Exact dimer ground states of a spin-½ chain with one dimer and a lone spin per cell

Each cell n ∈ ℤ has spins aₙ, bₙ and cₙ of length ½ (ħ = 1), in that order. With Tₙ = aₙ + bₙ,

H = D + λV, D = Σₙ 0.5 Tₙ², V = Σₙ [bₙ·Tₙ₊₁ + cₙ·Tₙ₊₁ − cₙ·Tₙ].

Singlets on these dimers have energy 0. Bracket the range −λ₋ ≤ λ ≤ λ₊ in which no state is lower.

Bounds are rounded outwards (lower ones down, upper ones up), but values after ≈ are rounded to the nearest. Percentages come from the printed bounds.

If C is a spin, or a sum of spins, outside a dimer of total spin T, and has length at most ℓ, then −r T²/2 ≤ C·T ≤ ℓ T²/2, with r = 1 for ℓ = ½ and ℓ + 1 otherwise, the triplet being the worst case. H ≥ 0 as long as each dimer's term in D pays for its terms in λV.

For λ > 0, the terms of V, grouped by dimer, obey (bₙ₋₁ + cₙ₋₁)·Tₙ − cₙ·Tₙ ≥ −(2 + 1/2) Tₙ²/2, so λ₊ ≥ 2/5. H is also the sum of the translates of

0.3 T₂² + 0.2 T₃² + λ[0.5 b₁·T₂ + 0.5 b₂·T₃ + 0.6 c₁·T₂ + 0.4 c₂·T₃ − 0.6 c₂·T₂ − 0.4 c₃·T₃],

which on b₁…c₃ first turns negative at |λ| = 0.4703 for total spin 0, 0.4596 for 1, 0.5823 for 2 and 1.0945 for 3 (and no sooner for any other), so λ₊ ≥ 0.459.

Any state with ⟨λV⟩ < 0 wins once |λ| > ⟨D⟩/|⟨V⟩|. Trial states that gained little or nothing are left out. As a product state that repeats every two cells, couple b₁ + c₁ (spin 1) with a₂ to total spin ½, pointing down, so that, for example, ⟨b₁·a₂⟩ = −1/2, ⟨bᶻ₁⟩ = −1/3 and ⟨aᶻ₂⟩ = 1/6; likewise b₂ + c₂ with a₃, pointing up. Per cell this has ⟨D⟩ = 29/36 and ⟨V⟩ = −55/36, so λ₊ ≤ 29/55 ≈ 0.5273. The best state of a finite run, with singlets and unpolarized lone spins elsewhere, gives λ₊ ≤ 0.5204 on c₁…c₃ (total spin ½), 0.5051 on a₁…c₃ (½), 0.5009 on c₁…c₄ (1) and 0.4976 on a₁…c₄ (1). Matrix-product states of bond dimension χ give λ₊ ≤ 0.8947/1.8383 ≤ 0.4867 (χ = 4), 0.8201/1.7162 ≤ 0.4779 (χ = 8) and 0.8039/1.6869 ≤ 0.4766 (χ = 16). The shares printed above for b₁…c₃ are rounded, so its optimized bound below is higher. Sharing each term among its copies in a cluster, equally or optimally, gives these lower bounds on λ₊:

best cluster tried of each length | equal shares | optimized | short of 0.4766 by | time
b₁…c₂ | 0.438 | 0.438 | 8.1% | 0.01 s
b₁…a₃ | 0.438 | 0.438 | 8.1% | 0.02 s
b₁…b₃ | 0.366 | 0.454 | 4.7% | 0.03 s
b₁…c₃ | 0.438 | 0.461 | 3.3% | 0.04 s
a₁…c₃ | 0.360 | 0.462 | 3.1% | 0.08 s
b₁…b₄ | 0.3999 | 0.462 | 3.1% | 0.2 s
b₁…c₄ | 0.438 | 0.465 | 2.4% | 0.7 s
a₁…c₄ | 0.392 | 0.466 | 2.2% | 5 s

So 0.466 ≤ λ₊ ≤ 0.4766. The lower bound comes from the row a₁…c₄, and the upper from the state with χ = 16, by separate certificates that are not printed.

For λ < 0, the terms of −V, grouped by dimer, obey cₙ·Tₙ − (bₙ₋₁ + cₙ₋₁)·Tₙ ≥ −(1 + 1) Tₙ²/2, so λ₋ ≥ 1/2. H is also the sum of the translates of

0.5 T₂² + λ[b₁·T₂ + c₁·T₂ − c₂·T₂],

which on b₁…c₂ first turns negative at |λ| = 1.0000 for total spin ½, 0.5403 for 3/2 and 2.0000 for 5/2, so λ₋ ≥ 0.54.

As a product state that repeats every cell, couple b₁ + c₁ (spin 1) with a₁ to total spin ½, pointing up, so that, for example, ⟨a₁·b₁⟩ = −1/2, ⟨bᶻ₁⟩ = 1/3 and ⟨aᶻ₁⟩ = −1/6. Per cell this has ⟨D⟩ = 1/4 and ⟨V⟩ = 13/36, so λ₋ ≤ 9/13 ≈ 0.6923. Finite runs give λ₋ ≤ 0.6172 on a₁…c₂ (total spin 1), 0.6021 on c₁…c₃ (3/2), 0.5930 on a₁…c₃ (3/2), 0.5914 on c₁…c₄ (2) and 0.5894 on a₁…c₄ (2). Matrix-product states give λ₋ ≤ 0.39980/0.68093 ≤ 0.5872 (χ = 8). Clusters give these lower bounds on λ₋:

best cluster tried of each length | equal shares | optimized | short of 0.5872 by | time
b₁…c₂ | 0.540 | 0.540 | 8.0% | 0.02 s
c₁…b₃ | 0.419 | 0.552 | 6.0% | 0.03 s
b₁…b₃ | 0.358 | 0.5629 | 4.1% | 0.03 s
b₁…c₃ | 0.540 | 0.567 | 3.4% | 0.05 s
c₁…b₄ | 0.440 | 0.570 | 2.9% | 0.1 s
b₁…b₄ | 0.431 | 0.573 | 2.4% | 0.3 s
a₁…b₄ | 0.444 | 0.575 | 2.1% | 0.7 s
c₁…b₅ | 0.473 | 0.577 | 1.7% | 4 s

So 0.577 ≤ λ₋ ≤ 0.5872. The lower bound comes from the row c₁…b₅, and the upper from the state with χ = 8, by separate certificates that are not printed.